Certified correlations of a spin-(½, ½, 1) Heisenberg strip with three sites, one square and three hexagons per cell

Each cell n ∈ ℤ has spins aₙ, bₙ and cₙ of lengths ½, ½ and 1 (ħ = 1), and

H = Σₙ [aₙ·bₙ − 0.5 (aₙ·cₙ + cₙ·bₙ₊₁ + bₙ·cₙ₊₁ + cₙ·aₙ₊₂)].

Bound the mean of O = bₙ·cₙ₊₁, averaged over n, in every ground state, and then other correlations.

Bounds, including those on probabilities, are rounded outwards (lower ones down, upper ones up). Widths and probabilities come from the printed bounds.

The spectrum of O runs from −1 to 0.5. A matrix-product state of bond dimension χ = 48 has energy at most U = −1.395 per cell. A ground state of H is a trial state for H + tΣₙO, so if that operator's energy is at least L(t), then t⟨O⟩ ≥ L(t) − U.

For t = 0.5, that operator is the sum of the translates of

K = 0.1 a₂·b₂ + 0.9 a₃·b₃ − 0.1 a₂·c₂ − 0.4 a₃·c₃ − 0.1 c₁·b₂ − 0.4 c₂·b₃ − 0.5 c₁·a₃.

The lowest sectors of K begin at −1.2084 for total spin 1, −1.160 for 2 and −1.083 for 3. So ⟨O⟩ ≥ (−1.209 + 1.395)/0.5 ≥ 0.372.

Averaged over translations, any state's density matrix on the consecutive sites a₁, b₁, c₁, a₂, b₂, c₂, a₃, b₃, c₃ (written a₁…c₃) has equal marginals on its first and last six spins. Minimizing the energy over all such matrices, at round values of t picked with hindsight from the optimization below, gives:

t | L(t) | ⟨O⟩
−10 | −6.364 | ≤ 0.497
−5 | −3.872 | ≤ 0.496
−2 | −2.387 | ≤ 0.496
0.2 | −1.3355 | ≥ 0.297
0.5 | −1.205 | ≥ 0.380
1 | −1.250 | ≥ 0.145

With t optimized for each side, and shown rounded, the interval closes as follows. Each row rests on separate certificates, which are not printed. At infinite t, H drops out, which leaves a bound on O alone, such as an end of its spectrum. Widths are fractions of the operator's spectral range.

best cluster tried of each length, by L(0) | L(0) | best t (lower, upper) | ⟨O⟩ | width | time
b₁…a₃ | −1.487 | 0.556, −∞ | 0.312 to 0.5 | 13% | 0.2 s
c₁…c₃ | −1.431 | 0.638, −3.95 | 0.383 to 0.496 | 7.5% | 0.2 s
b₁…c₃ | −1.428 | 0.646, −3.7 | 0.384 to 0.496 | 7.5% | 0.5 s
a₁…c₃ | −1.427 | 0.639, −3.2 | 0.387 to 0.495 | 7.2% | 2 s

Without any U, a₁…c₃ allows −1 to 0.5; with U = −1.24999 (χ = 1), 0.171 to 0.5; with U = −1.373 (χ = 2), 0.353 to 0.5; with U = −1.38549 (χ = 4), 0.372 to 0.498.

The same method bounds other means. The last two columns, from the density matrix that gives L(0) and from the trial state, are uncertified.

operator | spectral range | proved on a₁…c₃ | width | at L(0) | trial state
aₙ·bₙ | 1 | −0.597 to −0.413 | 18% | −0.512 | −0.500
aₙ·cₙ | 1.5 | 0.384 to 0.494 | 7.3% | 0.456 | 0.451
bₙ·cₙ₊₁ | 1.5 | 0.387 to 0.495 | 7.2% | 0.458 | 0.443
bₙ·cₙ | 1.5 | −0.689 to −0.402 | 19% | −0.555 | −0.518
bₙ·aₙ₊₁ | 1 | 0.121 to 0.241 | 12% | 0.197 | 0.194
aₙ·aₙ₊₁ | 1 | −0.312 to −0.103 | 21% | −0.211 | −0.204
cₙ·cₙ₊₁ | 3 | −1.412 to −1.020 | 13% | −1.347 | −1.158
aₙ·cₙ₊₁ | 1.5 | −0.712 to −0.391 | 21% | −0.564 | −0.500
bₙ·aₙ₊₂ | 1 | −0.341 to −0.102 | 24% | −0.234 | −0.198

These averages over n have consequences. The spins aₙ and bₙ are entangled for at least some n, as −0.413 < −0.25, the limit for separable states, and form a singlet with mean probability 66.3 to 84.7%. The spins aₙ and cₙ add up to ½ with mean probability 0.4 to 7.8%. The spins bₙ and cₙ₊₁ add up to ½ with mean probability 0.3 to 7.6%. The spins cₙ and cₙ₊₁ are entangled for at least some n, as −1.02 < −1.